Raising a lower bound a few operators at a time: 4 electrons in 5 orbitals of Al₃⁻ as a flat ring with equal angles and spacing 3.10 Å

Al₃⁻, as a flat ring with equal angles and spacing 3.10 Å. It lies in the xz plane. We keep 4 electrons in 5 localized RHF/def2-SVP orbitals, and freeze the other 36. Filled in the mean field: 1 = s(Al3), 2 = πy(Al1–Al2–Al3). Empty: 3 = py(Al1) − py(Al2) − py(Al3), 4 = πy*(Al2–Al3), 5 = p(Al3).

Let a_p and b_p remove an up and a down electron from orbital p, and E_pq = a_p†a_q + b_p†b_q. Then H = Σ h_pq E_pq + ½ Σ (pq|rs) (E_pq E_rs − δ_qr E_ps) is defined by these rounded integrals, with h_pq = h_qp and (pq|rs) = (qp|rs) = (rs|pq). Any others are set to zero. That can drop small repulsion integrals. With that and the rounding, this H is only a model of the active space. Energies are in millihartree.
h11 = −904, h22 = −594, h33 = −461, h44 = −551, h55 = −696, h23 = 55, h24 = 95, h34 = −78
(11|11) = 335, (11|22) = 188, (11|33) = 170, (11|44) = 226, (11|55) = 309, (22|22) = 204, (22|33) = 200, (22|44) = 200, (22|55) = 190, (33|33) = 236, (33|44) = 177, (33|55) = 173, (44|44) = 236, (44|55) = 218, (55|55) = 319
(12|12) = 16, (13|13) = 12, (14|14) = 34, (15|15) = 67, (23|23) = 47, (24|24) = 47, (25|25) = 6, (34|34) = 30, (35|35) = 4, (45|45) = 10
(11|23) = −34, (11|24) = −59, (11|34) = 49, (33|15) = 4, (33|23) = 36, (44|15) = −4, (44|23) = −36, (55|23) = −28, (55|24) = −49, (55|34) = 38
(12|13) = −13, (12|14) = −22, (13|14) = 19, (15|23) = 11, (15|24) = −6, (15|34) = 3, (24|34) = −36, (25|35) = −4, (25|45) = −6, (35|45) = 5

E₀ is the lowest energy of this finite-basis H for 4 electrons with total spin 0. ⟨H⟩ is linear in the moments γ_pq = ⟨E_pq⟩ and Γ(pq|rs) = ⟨E_pq E_rs⟩ − δ_qr γ_ps, the spin-free one- and two-electron reduced density matrices (RDMs). As H is real, we can take the state to be real, with γ_pq = γ_qp and Γ(pq|rs) = Γ(rs|pq) = Γ(qp|sr). Minimizing ⟨H⟩ over all values of the moments that meet a chosen set of necessary conditions is a semidefinite program, and gives a lower bound (the variational 2-RDM method, or bootstrap).

Our operators are the excitations E_pq, the triplet excitations M_pq = √6 b_p†a_q, the singlet pairs S_pq = b_q a_p + b_p a_q, the triplet pairs T_pq = √6 a_q a_p, the hole pairs S† and T†, and c_p = √2 a_p and c†. The square roots only clear fractions. Averaging a state over all directions of its spin leaves γ and Γ unchanged, so we always do so, for trial states too. Then γ and Γ determine the averages of our operators' products. Normal ordering gives
⟨E_pq†E_rs⟩ = δ_pr γ_qs + Γ(qp|rs)
⟨M_pq†M_rs⟩ = 3δ_pr γ_qs − Γ(qp|rs) − 2Γ(qs|rp)
⟨S_pq†S_rs⟩ = Γ(pr|qs) + Γ(ps|qr)
⟨T_pq†T_rs⟩ = Γ(pr|qs) − Γ(ps|qr)

The N-representability conditions that we impose are:
- Sum rules, two for the number of electrons and one for the total spin: Σ γ_pp = 4, Σ_r Γ(pq|rr) = 3γ_pq and Σ_r Γ(pr|rq) = 0.
- Box bounds: 0 ≤ γ_pp ≤ 2, 0 ≤ Γ(pp|qq) ≤ 4, and any other γ is within ±1 and Γ within ±2.
- ⟨A†A⟩ ≥ 0 for each single operator A above.
- The square O†O has ⟨O†O⟩ ≥ 0 for every real combination O of the operators in a chosen basis, so that their moment matrix ⟨A†B⟩ is positive semidefinite. It has a block for each type of operator, and the constant 1 counts as type E. Complete blocks give the P (S, T), Q (S†, T†) and G (E, M) conditions.

This H is small enough to diagonalize, so we do that first. To make a trial state, we take the main kets of the exact lowest state, and optimize and round their amplitudes. This trial state, which we don't normalize, gives an upper bound. In its kets, pq creates the singlet pair a_p†b_q† + a_q†b_p†, and pp creates a_p†b_p†.
ψ = 100|11 22⟩ − 16|11 33⟩ − 16|11 44⟩ − 15|22 55⟩ − 6|22 44⟩ − 4|22 34⟩ + 3|33 55⟩ + 3|44 55⟩ − 2|15 23⟩ − 2|22 33⟩ + |15 24⟩ + |33 44⟩
Its energy is U ≈ −1766.629, and its correlation energy, counted from its first ket, is 30. The orbitals hold 1.94, 1.90, 0.05, 0.06 and 0.05 electrons. By the gap we mean U minus the lower bound, and by a gain or loss a rise or fall of the lower bound. We also solve with complete blocks beforehand, and use that bound and E₀ to judge our progress and decide when to stop.

We start from 25 operators, and add 26 by a quick search that, after each solve, takes the candidate with the highest estimated gain per operator. That gives this basis:
Complete blocks: S†, T†
Block E: E15, E23, E32, E51, E52, E53, E54
Block M: M13, M14, M52, M53, M54
Block S: all but S12, S13, S14 and S15
Block T: T23, T24, T34
The bound is then −1796.8.

At each step we look for single operators or small groups that would rule out the current minimizer, and shortlist them, mainly by cheap estimates that use ψ. We try each candidate by solving again, and keep the one that raises the bound most per operator. Those that we show or work through are picked afterwards: the winner, and a sample that favours large gains and violations. Choices are made before rounding, and ties or very near ties are broken arbitrarily. Gains, losses and computed bounds follow from the rounded gaps, so a very small gain or loss shows as zero. Moments, matrix entries, weights and other diagnostics are each rounded from unrounded values, so they can disagree in the last digits, or show as zero when small. Numbers are computed in floating point unless they are called proved. Proved bounds are rounded outwards, and the windows between them come from the printed numbers, as do percentages. By the minimizer we mean the optimal moments, taken near their analytic centre if they aren't unique.

In tables, O combines the new operators, and perhaps some already in the basis, so that its square has a negative average at the minimizer.

Steps 1 to 3, showing only what we keep:
step | gap | add | O | ⟨O†O⟩ | in ψ | gain
1 | 30.2 | E24 | E24 − 0.6 E15 − 0.5 E51 | −0.85 | 0.35 | 7.0
2 | 23.23 | E14 | E14 − 0.9 E53 | −1.1 | 0.05 | 2.11
3 | 21.12 | E12, E13 | E12 − E14 − 0.7 E13 | −1.1 | 0.08 | 4.59

The dual solution is a certificate: it writes ⟨H⟩ as the bound plus nonnegative terms, such as weighted squares. A term's slack is its value in ψ, so the slacks add up to the gap and show where the bound, or ψ, falls short. In a tight certificate, an operator's square can therefore have a large weight only if the operator nearly annihilates ψ. A certificate's split into squares isn't unique, so squares that we quote in different places can come from different splits. If a square averages to −v at the minimizer, forcing it up to zero should raise the bound by about kv²/2, where k is its stiffness. A new operator often gains more than that, since it allows other squares too. One extra solve gives the stiffness of every square: 1/k = gᵀ(∇²Φ)⁻¹g, where g is the gradient of that average with respect to the independent moments, and Φ = −μ Σ log det is the interior-point solver's barrier, summed over the blocks and scalar inequalities, at the central path's point with μ = gap/200.

Step 4. The gap is 16.53. We try 32 candidates, and show 11.
Terms with most slack, taking at most one from each block: the square of E23 + E15 − 0.93 E24 + 0.6 E51 + … with weight 10 has 4.1; the square of S14† + 0.61 S13† − 0.55 S12† + … with weight 54 has 3.5; the square of S34 − 0.96 S24 + 0.94 S44 − 0.74 S23 + … with weight 17 has 2.3.
(a) The minimizer has Γ(15|42) = −0.10 (−0.01 in ψ; coefficient −12 in ⟨H⟩, counting every term with this moment) and Γ(15|44) = 0.10 (0.00 in ψ; coefficient −8 in ⟨H⟩). For A = T14, B = T25 and C = T45,
⟨A†A⟩ = Γ(11|44) − Γ(14|41) = 0.09
⟨A†B⟩ = Γ(12|45) − Γ(15|42) = 0.082, ⟨B†B⟩ = Γ(22|55) − Γ(25|52) = 0.05
⟨A†C⟩ = Γ(14|45) − Γ(15|44) = −0.14, ⟨B†C⟩ = Γ(24|55) − Γ(25|54) = −0.01, ⟨C†C⟩ = Γ(44|55) − Γ(45|54) = 0.19
So O = A − 0.7B + 0.6C has ⟨O†O⟩ = −0.092, against 0.18 in ψ.
Adding T14, T25 and T45 would give the enlarged matrix the lowest eigenvalue −0.053, whose eigenvector's square has stiffness 36, which suggests a gain of 0.05. They gain 0.09, though none of them helps alone.
(b) The minimizer has Γ(15|24) = 0.42 (0.04 in ψ; coefficient −12 in ⟨H⟩). For A = E24, B = E15, C = E51 and D = E42,
⟨A†A⟩ = γ44 + Γ(24|42) = 0.10
⟨A†B⟩ = Γ(15|42) = −0.095, ⟨B†B⟩ = γ55 + Γ(15|51) = 0.14
⟨A†C⟩ = Γ(15|24) = 0.42, ⟨B†C⟩ = Γ(15|15) = −0.40, ⟨C†C⟩ = γ11 + Γ(15|51) = 1.82
⟨A†D⟩ = Γ(24|24) = −0.37, ⟨B†D⟩ = Γ(15|24) = 0.42, ⟨C†D⟩ = Γ(15|42) = −0.10, ⟨D†D⟩ = γ22 + Γ(24|42) = 1.78
So O = A − 0.8B − 0.4C + 0.3D has ⟨O†O⟩ = −0.20, against 0.16 in ψ.
Adding E42 would give eigenvalue −0.13 and stiffness 460, so we expect 3.9. It gains 2.38.
Gains from other candidates: E11 → 0.09; E21 → 0.19; E43 → 0.32; E44 → 0.62; M12 → 0.67; M31 → 0.01; M43 and M44 → 1.10; S12 → 0.29; S14 → 0.74.
We keep E42, which moves an electron from πy(Al1–Al2–Al3) to πy*(Al2–Al3).

Step 5. The gap is 14.15. We try 31 candidates, and show 8.
(a) The minimizer has Γ(33|55) = 0.13 (0.00 in ψ) and Γ(22|22) = 1.75 (1.90 in ψ). For A = E33, B = E11, C = E22 and D = E55,
⟨A†A⟩ = γ33 + Γ(33|33) = 0.182
⟨A†B⟩ = Γ(11|33) = 0.144, ⟨B†B⟩ = γ11 + Γ(11|11) = 3.70
⟨A†C⟩ = Γ(22|33) = 0.000, ⟨B†C⟩ = Γ(11|22) = 3.510, ⟨C†C⟩ = γ22 + Γ(22|22) = 3.55
⟨A†D⟩ = Γ(33|55) = 0.127, ⟨B†D⟩ = Γ(11|55) = 0, ⟨C†D⟩ = Γ(22|55) = 0.124, ⟨D†D⟩ = γ55 + Γ(55|55) = 0.24
So O = A − 0.8B + 0.8C − 0.8D has ⟨O†O⟩ = −0.11, against 0.10 in ψ.
Adding E11, E22, E33 and E55 would give eigenvalue −0.10 and stiffness 56, so we expect 0.28. They gain 4.88.
(b) The minimizer has Γ(44|55) = 0.11 (0.00 in ψ) and γ34 = −0.04 (0.01 in ψ; coefficient −156 in ⟨H⟩). For A = M54, B = M45 and C = M53,
⟨A†A⟩ = 3γ44 − 2Γ(44|55) − Γ(45|54) = 0.095
⟨A†B⟩ = −3Γ(45|45) = −0.158, ⟨B†B⟩ = 3γ55 − 2Γ(44|55) − Γ(45|54) = 0.28
⟨A†C⟩ = 3γ34 − 2Γ(34|55) − Γ(35|54) = −0.039, ⟨B†C⟩ = −3Γ(35|45) = −0.10, ⟨C†C⟩ = 3γ33 − 2Γ(33|55) − Γ(35|53) = 0.14
So O = A + 0.7B + 0.6C has ⟨O†O⟩ = −0.069, against 0.21 in ψ.
Adding M45 would give eigenvalue −0.054 and stiffness 5.3, so we expect 0.01. It gains 0.12.
Gains from other candidates: E21 → 0.23; E41 → 1.05; M12 → 0.52; M35 → 0.01; S13 → 1.02; T12, T13, T25 and T45 → 0.00.
We keep E11, E22, E33 and E55. The sum E11 + E55 counts the electrons in s(Al3) and p(Al3) together, and that number fluctuates much less than its parts: its variance is 0.027 in ψ, against 0.11 for E11 alone. The new certificate has E11 in the square of E24 + 0.99 E23 + 0.59 E33 − 0.55 E11 − 0.55 E55 + 0.15 E32 + …, with weight 32, and its cross terms with E11 supply −40 of the coefficient −68 of Γ(11|23) in ⟨H⟩.

Step 6. The gap is 9.27. We try 28 candidates, and show 7.
(a) The minimizer has Γ(15|34) = −0.06 (0.00 in ψ; coefficient 6 in ⟨H⟩). For A = E15, B = E43, C = E51 and D = E32,
⟨A†A⟩ = γ55 + Γ(15|51) = 0.092
⟨A†B⟩ = Γ(15|34) = −0.065, ⟨B†B⟩ = γ33 + Γ(34|43) = 0.07
⟨A†C⟩ = Γ(15|15) = −0.34, ⟨B†C⟩ = Γ(15|43) = −0.08, ⟨C†C⟩ = γ11 + Γ(15|51) = 1.90
⟨A†D⟩ = Γ(15|23) = −0.21, ⟨B†D⟩ = Γ(23|43) = −0.01, ⟨C†D⟩ = Γ(15|32) = 0.07, ⟨D†D⟩ = γ22 + Γ(23|32) = 1.84
So O = A + 0.7B + 0.2C + 0.1D has ⟨O†O⟩ = −0.069, against 0.041 in ψ.
Adding E43 would give eigenvalue −0.065 and stiffness 160, so we expect 0.34. It gains 1.08.
(b) The minimizer has Γ(15|34) = −0.06 (0.00 in ψ; coefficient 6 in ⟨H⟩) and Γ(15|32) = 0.07 (0.02 in ψ; coefficient 22 in ⟨H⟩). For A = T13, B = T45 and C = T25,
⟨A†A⟩ = Γ(11|33) − Γ(13|31) = 0.065
⟨A†B⟩ = Γ(14|35) − Γ(15|34) = 0.091, ⟨B†B⟩ = Γ(44|55) − Γ(45|54) = 0.08
⟨A†C⟩ = Γ(12|35) − Γ(15|32) = −0.070, ⟨B†C⟩ = Γ(24|55) − Γ(25|54) = −0.02, ⟨C†C⟩ = Γ(22|55) − Γ(25|52) = 0.07
So O = A − 0.7B + 0.5C has ⟨O†O⟩ = −0.062, against 0.14 in ψ.
Adding T13, T25 and T45 would give eigenvalue −0.034 and stiffness 72, so we expect 0.04. They gain 0.07, though none of them helps alone.
Gains from other candidates: the constant → 0.63; E34 → 0.65; M35 → 0.00; M41 → 0.01; M45 → 0.03.
We keep E43. Since E43 takes an electron from the nearly empty orbital 3, it nearly annihilates ψ, and its square averages to only 0.057 there. The new certificate has E43 in the square of E24 − 0.53 E11 + 0.5 E22 − 0.44 E43 + …, with weight 34, and its cross terms with E43 supply 16 of the coefficient 98 of Γ(11|34) in ⟨H⟩.

Step 7. The gap is 8.19. We try 27 candidates, and show 8.
add | lowest eigenvector of the enlarged matrix | eigenvalue −v | eigenvector's square in ψ | k | kv²/2 | gain
1 | 0.6 E15 + 0.3 E55 + 0.3 E11 − 0.6 + … | −0.015 | 0.010 | 5000 | 0.56 | 0.86
E21 | 0.8 E12 − 0.5 E21 − 0.3 E53 + 0.1 E14 + … | −0.032 | 0.052 | 46 | 0.02 | 0.05
E41 | 0.7 E14 + 0.6 E13 − 0.3 E53 + 0.1 E41 + … | −0.034 | 0.021 | 150 | 0.09 | 0.55
E44 | 0.7 E15 − 0.4 E44 + 0.3 E11 − 0.3 E22 + … | −0.036 | 0.022 | 420 | 0.27 | 0.86
M34, M43, M44 | 0.7 M44 + 0.5 M43 + 0.5 M34 | −0.086 | 0.0018 | 130 | 0.48 | 0.56
M45 | 0.7 M45 + 0.6 M14 + 0.4 M54 + 0.2 M53 + … | −0.17 | 0.071 | 2.5 | 0.04 | 0.03
S14 | 0.6 S14 − 0.6 S45 + 0.5 S25 − 0.1 S35 | −0.012 | 0.026 | 110 | 0.01 | 0.01
S15 | 0.7 S15 − 0.5 S44 − 0.4 S34 − 0.1 S33 + … | −0.18 | 0.007 | 10 | 0.16 | 0.22
We keep the constant.

Step 8. The gap is 7.33. We try 25 candidates, and show 10.
Slack in each block or other part of the certificate, leaving out any that rounds to zero: single operators 0.3, E 3.2, M 0.1, S 0.8, S† 2.5, T 0.4.
Terms with most slack: the square of E24 − 0.84 E11 − 0.8 E55 + 0.94 + … with weight 34 has 1.7; the square of S14† + 0.65 S13† − 0.48 S12† + … with weight 20 has 1.3; the square of S34 − 0.87 S24 + 0.63 S44 + 0.32 S23 + … with weight 13 has 0.44.
add | eigenvector | −v | in ψ | k | kv²/2 | gain
E34 | 0.7 E15 + 0.6 E34 − 0.3 E43 + 0.09 E51 + … | −0.065 | 0.012 | 120 | 0.25 | 0.24
E41 | 0.8 E14 + 0.5 E13 − 0.3 E12 + 0.1 E41 + … | −0.024 | 0.017 | 1700 | 0.49 | 0.42
M12 | 0.6 M12 + 0.5 M13 − 0.5 M54 + 0.4 M53 + … | −0.022 | 0.10 | 28 | 0.01 | 0.01
M34, M43, M44 | 0.6 M44 + 0.6 M34 + 0.5 M43 | −0.086 | 0.0006 | 200 | 0.74 | 0.80
M35 | 0.6 M13 − 0.5 M54 − 0.4 M35 − 0.3 M53 + … | −0.027 | 0.074 | 0.74 | <0.01 | 0.00
M45 | 0.6 M54 − 0.6 M13 + 0.5 M45 + 0.2 M53 + … | −0.055 | 0.074 | 1.0 | <0.01 | 0.00
S13 | 0.8 S25 − 0.6 S13 + 0.2 S35 + … | −0.016 | 0.032 | 53 | 0.01 | 0.01
S14 | 0.7 S14 + 0.5 S35 + 0.3 S25 + 0.3 S45 | −0.032 | 0.026 | 100 | 0.05 | 0.03
S15 | 0.6 S15 + 0.6 S44 + 0.4 S34 + 0.2 S33 + … | −0.014 | 0.0094 | 3.4 | <0.01 | 0.00
T14, T35 | 0.7 T35 − 0.7 T14 | −0.038 | 0.068 | 45 | 0.03 | 0.03
We keep E41, which moves an electron from s(Al3) to πy*(Al2–Al3). To see why E14 and E41 go together, note that E14|22 44⟩ = E41|11 22⟩. These kets have amplitudes −6 and 100 in ψ, so they cancel in E14 + 0.06 E41. Its square averages to 0.0048 in ψ, against 0.012 for E14 alone. The new certificate has E41 in the square of E14 − 0.74 E12 + 0.51 E13 + 0.13 E41, with weight 13.

Step 9. The gap is 6.91. We try 18 candidates, and show 9.
add | eigenvector | −v | in ψ | k | kv²/2 | gain
E34 | 0.7 E15 + 0.6 E34 − 0.3 E43 − 0.1 E24 + … | −0.035 | 0.010 | 160 | 0.10 | 0.20
E31 | 0.7 E54 + 0.5 E53 − 0.4 E14 − 0.1 E31 + … | −0.038 | 0.079 | 19 | 0.01 | 0.20
E35 | 0.7 E14 + 0.7 E35 − 0.3 E13 − 0.1 E53 + … | −0.19 | 0.021 | 1.6 | 0.03 | 0.02
E45 | 0.7 E13 − 0.7 E45 + 0.1 E53 + 0.1 E54 + … | −0.21 | 0.022 | 1.4 | 0.03 | 0.14
M12 | 0.7 M12 − 0.4 M54 + 0.4 M53 + 0.4 M13 + … | −0.031 | 0.11 | 25 | 0.01 | 0.01
M41 | 0.8 M13 − 0.4 M54 − 0.3 M14 − 0.03 M41 + … | −0.0041 | 0.047 | 180 | <0.01 | 0.00
S14 | 0.7 S14 + 0.6 S25 + 0.4 S35 + 0.1 S45 | −0.043 | 0.033 | 81 | 0.07 | 0.03
S15 | 0.7 S15 − 0.7 S33 − 0.2 S24 − 0.1 S22 + … | −0.15 | 0.003 | 0.60 | 0.01 | 0.00
T15 | 0.7 T15 − 0.7 T34 + 0.09 T24 + … | −0.43 | <0.001 | 0.41 | 0.04 | 0.00
We keep E34. Since E34 takes an electron from the nearly empty πy*(Al2–Al3), it nearly annihilates ψ, and its square averages to only 0.062 there. The new certificate has E34 in the square of E34 − 0.84 E24 + 0.26 E15 − 1.09 + …, with weight 8.2, and its cross terms with E34 supply 4.2 of the coefficient 6 of Γ(15|43) in ⟨H⟩.

Step 10. The gap is 6.71. We try 23 candidates, and show 10.
(a) The minimizer has Γ(34|44) = 0.013 (0.004 in ψ; coefficient 0 in ⟨H⟩), Γ(33|44) = 0.031 (0.003 in ψ), γ34 = −0.006 (0.005 in ψ; coefficient −156 in ⟨H⟩), γ33 = 0.074, γ44 = 0.071, Γ(34|34) = 0.062, Γ(34|43) = −0.01 and Γ(44|44) = 0.071. For O = M44 + 0.8 M34 + 0.8 M43,
⟨O†O⟩ = [3γ44 − 3Γ(44|44)] + 0.64[3γ44 − 2Γ(33|44) − Γ(34|43)] + 0.64[3γ33 − 2Γ(33|44) − Γ(34|43)] − 4.8Γ(34|44) + 1.6[3γ34 − 3Γ(34|44)] − 3.84Γ(34|34) = 0.000 + 0.103 + 0.109 − 0.062 − 0.091 − 0.238 = −0.179, against 0.001 in ψ.
Adding M34, M43 and M44 would give eigenvalue −0.082 and stiffness 230, so we expect 0.77. They gain 0.84, though none of them helps alone.
(b) The minimizer has Γ(14|54) = −0.064 (0.00 in ψ; coefficient 0 in ⟨H⟩), Γ(45|54) = −0.035 (−0.002 in ψ; coefficient 10 in ⟨H⟩), Γ(45|45) = 0.049 (0.017 in ψ; coefficient 10 in ⟨H⟩), γ55 = 0.074, Γ(14|41) = −0.04 and Γ(14|45) = 0.000. For O = E45 + 0.8 E14 − 0.6 E54,
⟨O†O⟩ = [γ55 + Γ(45|54)] + 0.64[γ44 + Γ(14|41)] + 0.36[γ44 + Γ(45|54)] + 1.6Γ(14|54) − 1.2Γ(45|45) − 0.96Γ(14|45) = 0.039 + 0.020 + 0.013 − 0.102 − 0.059 + 0.000 = −0.089, against 0.052 in ψ.
Adding E45 would give eigenvalue −0.071 and stiffness 8.2, so we expect 0.02. It gains 0.25.
(c) The minimizer has Γ(34|43) = −0.009. For O = M34 + M43,
⟨O†O⟩ = [3γ44 − 2Γ(33|44) − Γ(34|43)] + [3γ33 − 2Γ(33|44) − Γ(34|43)] − 6Γ(34|34) = 0.160 + 0.169 − 0.372 = −0.043, against 0.014 in ψ.
Adding M34 and M43 would give eigenvalue −0.024 and stiffness 320, so we expect 0.09. They gain 0.17, though neither helps alone.
Gains from other candidates: E21 → 0.09; E25, E35 and E45 → 0.40; E31 → 0.21; M34, M43 and M55 → 0.33; M45 → 0.03; S14 → 0.01; S15 → 0.00.
We keep M34, M43 and M44.

Step 11. The gap is 5.87. We try 28 candidates, and show 11.
(a) The minimizer has Γ(45|54) = −0.034 (−0.002 in ψ; coefficient 10 in ⟨H⟩), Γ(55|55) = 0.070 (0.045 in ψ), γ44 = 0.075, γ55 = 0.070, Γ(44|44) = 0.072 and Γ(44|55) = 0.043. For O = M55 − 0.8 M44,
⟨O†O⟩ = [3γ55 − 3Γ(55|55)] + 0.64[3γ44 − 3Γ(44|44)] + 1.6[Γ(44|55) + 2Γ(45|54)] = 0.000 + 0.006 − 0.040 = −0.034, against 0.012 in ψ.
Adding M55 would give eigenvalue −0.040 and stiffness 130, so we expect 0.10. It gains 0.17.
(b) The minimizer has Γ(14|53) = −0.09 (0.00 in ψ; coefficient 0 in ⟨H⟩). For A = M13, B = M45 and C = M54,
⟨A†A⟩ = 3γ33 − 2Γ(11|33) − Γ(13|31) = 0.07
⟨A†B⟩ = −Γ(13|54) − 2Γ(14|53) = 0.17, ⟨B†B⟩ = 3γ55 − 2Γ(44|55) − Γ(45|54) = 0.16
⟨A†C⟩ = −Γ(13|45) − 2Γ(15|43) = 0.02, ⟨B†C⟩ = −3Γ(45|45) = −0.13, ⟨C†C⟩ = 3γ44 − 2Γ(44|55) − Γ(45|54) = 0.17
So O = A − 0.9B − 0.5C has ⟨O†O⟩ = −0.20, against 0.12 in ψ.
Adding M45 would give eigenvalue −0.12 and stiffness 0.61, so we expect less than 0.01. It gains 0.00. The new minimizer satisfies this square mainly by moving Γ(13|54) from 0.00 to 0.13.
(c) The minimizer has Γ(44|44) = 0.072 (0.056 in ψ) and γ24 = 0.06 (0.00 in ψ; coefficient 190 in ⟨H⟩). For A = M44, B = M43 and C = M42,
⟨A†A⟩ = 3γ44 − 3Γ(44|44) = 0.0098
⟨A†B⟩ = 3γ34 − 3Γ(34|44) = −0.015, ⟨B†B⟩ = 3γ33 − 2Γ(33|44) − Γ(34|43) = 0.16
⟨A†C⟩ = 3γ24 − 3Γ(24|44) = 0.243, ⟨B†C⟩ = 3γ23 − 2Γ(23|44) − Γ(24|43) = 0.08, ⟨C†C⟩ = 3γ22 − 2Γ(22|44) − Γ(24|42) = 5.56
So O = A + 0.1B − 0.05C has ⟨O†O⟩ = −0.0028, against 0.026 in ψ.
Adding M42 would give eigenvalue −0.010 and stiffness 980, so we expect 0.05. It gains 0.10.
Gains from other candidates: E31 → 0.11; E45 → 0.09; M11 → 0.16; M12, M21 and M45 → 0.00; M22 → 0.13; M33 → 0.18; S14 → 0.01; T15 → 0.00.
We keep M33. The new certificate has M33 in the square of M44 + 0.59 M43 + 0.58 M34 + 0.34 M33, with weight 11.

Step 12. The gap is 5.69. We try 26 candidates, and show 6.
add | eigenvector | −v | in ψ | k | kv²/2 | gain
E31 | 0.8 E14 − 0.5 E12 + 0.4 E13 + 0.06 E31 + … | −0.0058 | 0.019 | 5300 | 0.09 | 0.09
M22 | 0.7 M44 + 0.5 M22 + 0.3 M43 + 0.3 M34 + … | −0.034 | 0.0012 | 630 | 0.36 | 0.61
M24 | 0.8 M44 + 0.4 M43 + 0.3 M34 − 0.2 M24 + … | −0.0053 | 0.0056 | 1000 | 0.01 | 0.05
M35 | 0.8 M13 − 0.5 M14 + 0.2 M35 − 0.04 M52 + … | −0.0038 | 0.012 | 1.8 | <0.01 | 0.00
M45 | 0.7 M13 − 0.6 M45 − 0.3 M54 − 0.2 M53 + … | −0.15 | 0.053 | 0.56 | 0.01 | 0.00
T15 | 0.7 T15 − 0.6 T34 − 0.3 T24 − 0.03 T23 | −0.17 | 0.004 | 0.46 | 0.01 | 0.00
We keep M22, which flips the spin in πy(Al1–Al2–Al3). The sum M22 + M33 + M44 is √6 times the spin-lowering operator of πy(Al1–Al2–Al3), orbital 3 and πy*(Al2–Al3) together, whose spins largely cancel: its square averages to 0 in ψ, against 0.0055 for M22 alone. The new certificate has M22 in the square of M44 + 0.55 M33 + 0.47 M22 + 0.4 M43 + …, with weight 19.

Step 13. The gap is 5.08. We try 20 candidates, and show 10.
(a) The minimizer has Γ(44|44) = 0.068 (0.056 in ψ) and γ24 = 0.06 (0.00 in ψ; coefficient 190 in ⟨H⟩). For A = M44, B = M22, C = M33 and D = M24,
⟨A†A⟩ = 3γ44 − 3Γ(44|44) = 0.0162
⟨A†B⟩ = −Γ(22|44) − 2Γ(24|42) = −0.0123, ⟨B†B⟩ = 3γ22 − 3Γ(22|22) = 0.035
⟨A†C⟩ = −Γ(33|44) − 2Γ(34|43) = −0.0083, ⟨B†C⟩ = −Γ(22|33) − 2Γ(23|32) = −0.0119, ⟨C†C⟩ = 3γ33 − 3Γ(33|33) = 0.025
⟨A†D⟩ = −3Γ(24|44) = 0.0392, ⟨B†D⟩ = 3γ24 − 3Γ(22|24) = 0.003, ⟨C†D⟩ = −2Γ(23|34) − Γ(24|33) = 0.004, ⟨D†D⟩ = 3γ44 − 2Γ(22|44) − Γ(24|42) = 0.199
So O = A + 0.5B + 0.5C − 0.2D has ⟨O†O⟩ = −0.0045, against 0.0084 in ψ.
Adding M24 would give eigenvalue −0.0048 and stiffness 3900, so we expect 0.04. It gains 0.12.
(b) The minimizer has Γ(34|55) = 0.03 (0.00 in ψ; coefficient 76 in ⟨H⟩). For A = S35, B = S45 and C = S14,
⟨A†A⟩ = Γ(33|55) + Γ(35|53) = 0.0179
⟨A†B⟩ = Γ(34|55) + Γ(35|54) = 0.0218, ⟨B†B⟩ = Γ(44|55) + Γ(45|54) = 0.029
⟨A†C⟩ = Γ(13|45) + Γ(15|43) = −0.0068, ⟨B†C⟩ = Γ(14|45) + Γ(15|44) = 0.010, ⟨C†C⟩ = Γ(11|44) + Γ(14|41) = 0.025
So O = A − 0.8B + 0.5C has ⟨O†O⟩ = −0.0070, against 0.016 in ψ.
Adding S14 would give eigenvalue −0.0044 and stiffness 110, so we expect less than 0.01. It gains 0.00. The new minimizer satisfies this square mainly by moving Γ(14|45) from 0.006 to −0.008.
Gains from other candidates: E31 → 0.07; E35 → 0.00; M11 → 0.07; M35 → 0.00; M42 → 0.08; M45 → 0.05; S13 → 0.00; T15 → 0.00.
We keep M24, which moves an electron from πy*(Al2–Al3) to πy(Al1–Al2–Al3) and flips its spin.

With 19 operators added, the bound is −1771.59 and the gap is 4.96. We stop here to keep the program small.

Gains from completing one block: E → 0.15; M → 1.24; S → 0.00; T → 0.01.
Completing every block, which gives all of P, Q and G, would leave a gap of 3.65. Adding the T1 and T2 conditions as well, ⟨O†O + OO†⟩ ≥ 0 for every cubic O, would leave 0.496.

To see which of the first 12 choices still matter, we take each out of the final basis in turn:
operators | gain when added | loss if removed now
E24 | 7.0 | 4.01
E14 | 2.11 | 0.60
E12, E13 | 4.59 | 0.55
E42 | 2.38 | 3.91
E11, E22, E33, E55 | 4.88 | 5.61
E43 | 1.08 | 0.56
1 | 0.86 | 1.52
E41 | 0.42 | 0.18
E34 | 0.20 | 0.30
M34, M43, M44 | 0.84 | 1.75
M33 | 0.18 | 0.72
M22 | 0.61 | 0.68

Call an orbital full if it holds over 1.5 electrons in ψ, empty if under 0.5, and otherwise half-full. This is what the bound loses when a whole class of operators is taken out of the basis, leaving aside the constant and any linear operators:
block | takes electrons from | puts them into | operators | loss
E | full | full | 3 | 5.61
E | empty | full | 5 | 29.4
E | full | empty | 5 | 25.8
E | empty | empty | 6 | 10.71
M | empty | full | 3 | 0.12
M | full | full | 1 | 0.68
M | empty | empty | 6 | 1.75
M | full | empty | 1 | 0.00
S | full, full | – | 2 | 9.08
S | empty, full | – | 3 | 8.59
S | empty, empty | – | 6 | 16.05
S† | – | full, full | 3 | 20.66
S† | – | empty, full | 6 | 9.96
S† | – | empty, empty | 6 | 5.20
T | empty, full | – | 2 | 0.61
T | empty, empty | – | 1 | 0.07
T† | – | full, full | 1 | 0.00
T† | – | empty, full | 6 | 0.00
T† | – | empty, empty | 3 | 0.00

The sum-of-squares certificate for the conditions that we chose, rounded to rational numbers and verified in exact arithmetic, proves E₀ ≥ −1771.59. These are some of its main squares:
weight | operator | slack
83 | E15 + 0.18 E51 + 0.11 E23 − 0.16 + … | 0.4
50 | S11† − 0.17 S24† + 0.17 S55† − 0.11 S23† + … | 0.5
38 | E24 − 0.88 E55 − 0.85 E11 + 1.37 + … | 1.0
35 | S23 + 0.6 S33 − 0.44 S44 − 0.22 S24 + … | 0.2
32 | E23 − 0.49 E55 − 0.47 E11 + 0.65 + … | 0.4
24 | S44 + 0.9 S33 + 0.31 S22 + 0.11 S11 + … | 0.2
Note that E15|22 55⟩ = E51|11 22⟩. These kets have amplitudes −15 and 100 in ψ, so they cancel in E15 + 0.15 E51. Its square averages to 0.0039 in ψ, against 0.048 for E15 alone.

With the trial state, we have proved −1771.59 ≤ E₀ ≤ −1766.62, a window of 4.97, or 17% of ψ's correlation energy. Our earlier diagonalization gave E₀ ≈ −1767.09, so the lower bound is off by 4.50 and the upper by 0.47.